Bounds on the magnetization curve of the spin-1/2 Heisenberg antiferromagnet on the diamond-decorated square lattice, J = (1/2, 1)

Spins 1/2 sit on the infinite square lattice with every bond replaced by a bonded pair of sites, each joined to both its ends. Its 2D cell has five sites (A, B1 to B4), and B1(0,−1) is B1 shifted by (0,−1) cells. Each cell's ten bonds form two symmetry classes:
class 1, J₁ = 1/2: A–B1, A–B1(0,−1), A–B2, A–B2(0,−1), A–B3, A–B3(1,0), A–B4, A–B4(1,0) (making a connected net)
class 2, J₂ = 1: B1–B2, B3–B4 (making dimers)
H = Σ J Sᵢ·Sⱼ − h Σ Sᶻᵢ counts each bond once, with ħ = 1. Bound the ground-state energy per site e at every h ≥ 0, and the field h* at which all spins become polarized.

Decimal bounds and ranges are rounded outwards (lower ends down, upper ends up). Gaps come from the rounded bounds.

Let c₁, c₂ be the mean of ⟨S·S⟩ over each class, and m that of ⟨Sᶻ⟩, which by site letter is m = (1/5)m(A) + (4/5)m(B). Then e = (4/5)c₁ + (2/5)c₂ − hm. A piece with total spin T has Tᶻ ≤ T, so any rising line under its levels, plotted against T, is an operator inequality in Tᶻ. Averaged over the piece's symmetry copies, it holds for these means in any state. S₁, S₂, … are a piece's spins as listed, and a sum of spins shares its letter with its quantum number.

The bond A–B1 has levels −3/4, 1/4 at T = 0, 1, so c₁ ≥ max[−3/4, m(A) + m(B) − 3/4].
The bond B1–B2 likewise gives c₂ ≥ max[−3/4, 2m(B) − 3/4].
(a) On the triangle {A, B1, B2}, T = S₁+S₂+S₃ gives S₁·S₂ + S₁·S₃ + S₂·S₃ = (1/2)T(T+1) − 9/8. Its lowest level for each T is −3/4, 3/4 at T = 1/2, 3/2, and Tᶻ averages to m(A) + 2m(B). So
  2c₁ + c₂ ≥ max[−3/4, (3/2)m(A) + 3m(B) − 3/2].
(b) On the eight-arm star {A, B1, B2, B3, B4, B1(0,−1), B2(0,−1), B3(1,0), B4(1,0)}, K = S₂+…+S₉ and T = S₁+K give S₁·K = (1/2)T(T+1) − (1/2)K(K+1) − 3/8. Its lowest level for each T is −1, −3/2, −2, −5/2, 2 at T = 1/2, 3/2, 5/2, 7/2, 9/2, and Tᶻ averages to m(A) + 8m(B). So
  8c₁ ≥ max[−5/2, (9/2)m(A) + 36m(B) − 73/4].

Minimizing e under these, with c₁ ≤ 1/4, c₂ ≤ 1/4, |m(A)| ≤ 1/2 and |m(B)| ≤ 1/2, gives a broken line:
h | optimal c₁, c₂ | optimal m(A), m(B) | e ≥
0 to 6/5 | −5/16, −1/8 | −1/8, 5/16 | −3/10 − (9/40)h
6/5 to 105/38 | −5/16, 2/11 | −5/22, 41/88 | −39/220 − (18/55)h
above 105/38 | 1/4, 1/4 | 1/2, 1/2 | 3/10 − (1/2)h
As e is concave in h, and its slope is at least −1/2, only the corners need proof, each by a positive combination of the inequalities:
  h = 0: e = (2/5)(2c₁ + c₂) ≥ −3/10
  h = 6/5: e = (6/25)(c₂ − 2m(B)) + (2/25)(4c₁ + 2c₂ − 3m(A) − 6m(B)) + (12/25)c₁ ≥ −9/50 − 6/25 − 3/20 = −57/100
  h = 105/38: e = (12/95)(c₂ − 2m(B)) + (13/95)(4c₁ + 2c₂ − 3m(A) − 6m(B)) + (3/190)(16c₁ − 9m(A) − 72m(B)) ≥ −9/95 − 39/95 − 219/380 = −411/380

Trial states give upper bounds. In the cone state the spins have azimuth 0° at A, 120° at B1, 240° at B2, 120° at B3, 240° at B4 in every cell, and one polar angle θ. So e ≤ −(3/20) sin²θ + (3/10) cos²θ − (1/2)h cos θ, which is least at cos θ = (5/9)h, up to 1.
State 1 has each class-2 bond at its lowest level with T = Tᶻ = 0, and the other spins up: c₁ = 0, c₂ = −3/4 and m = 1/10, so e ≤ −3/10 − (1/10)h.
State 2 has A down and the rest up: c₁ = −1/4, c₂ = 1/4 and m = 3/10, so e ≤ −1/10 − (3/10)h.
State 3 has all spins up: c₁ = 1/4, c₂ = 1/4 and m = 1/2, so e ≤ 3/10 − (1/2)h.

The pieces are added one at a time below. Gaps are relative to 0.300, the size of the trial energy at h = 0. The last column is what the inequalities allow once e is at most the trial energy, before that is rounded.
h | e ≥ from bonds | with (a) | with (b) | e ≤ | gap | m over its saturated value
0 | −0.900 | −0.300 | −0.300 | −0.300 (state 1) | 0% | ≤ 0.45
0.5 | −0.900 | −0.450 | −0.413 | −0.350 (state 1) | 21% | 0.20 to 0.63
1 | −0.900 | −0.600 | −0.525 | −0.400 (state 2) | 42% | 0.20 to 0.78
1.5 | −0.950 | −0.750 | −0.669 | −0.550 (state 2) | 40% | 0.33 to 0.85
2 | −1.100 | −0.900 | −0.832 | −0.700 (state 3) | 44% | 0.40 to 1.00
2.5 | −1.250 | −1.050 | −0.996 | −0.950 (state 3) | 15% | 0.58 to 1.00

Above h = 105/38 the lower bound equals the polarized state's energy, so h* ≤ 105/38. The cone is lower than that state up to h = 9/5. Small tilts εu, with u = 4, −1, −1, −1, −1 on A, B1, B2, B3, B4, do better. As Σ(uᵢ − uⱼ)² is 200 and 0 by class, they change a cell's energy by ε²/2 times hΣSᵢuᵢ² − ΣJSᵢSⱼ(uᵢ − uⱼ)² = 10h − 25, which is negative for h < 5/2. So 2.500 ≤ h* ≤ 2.764.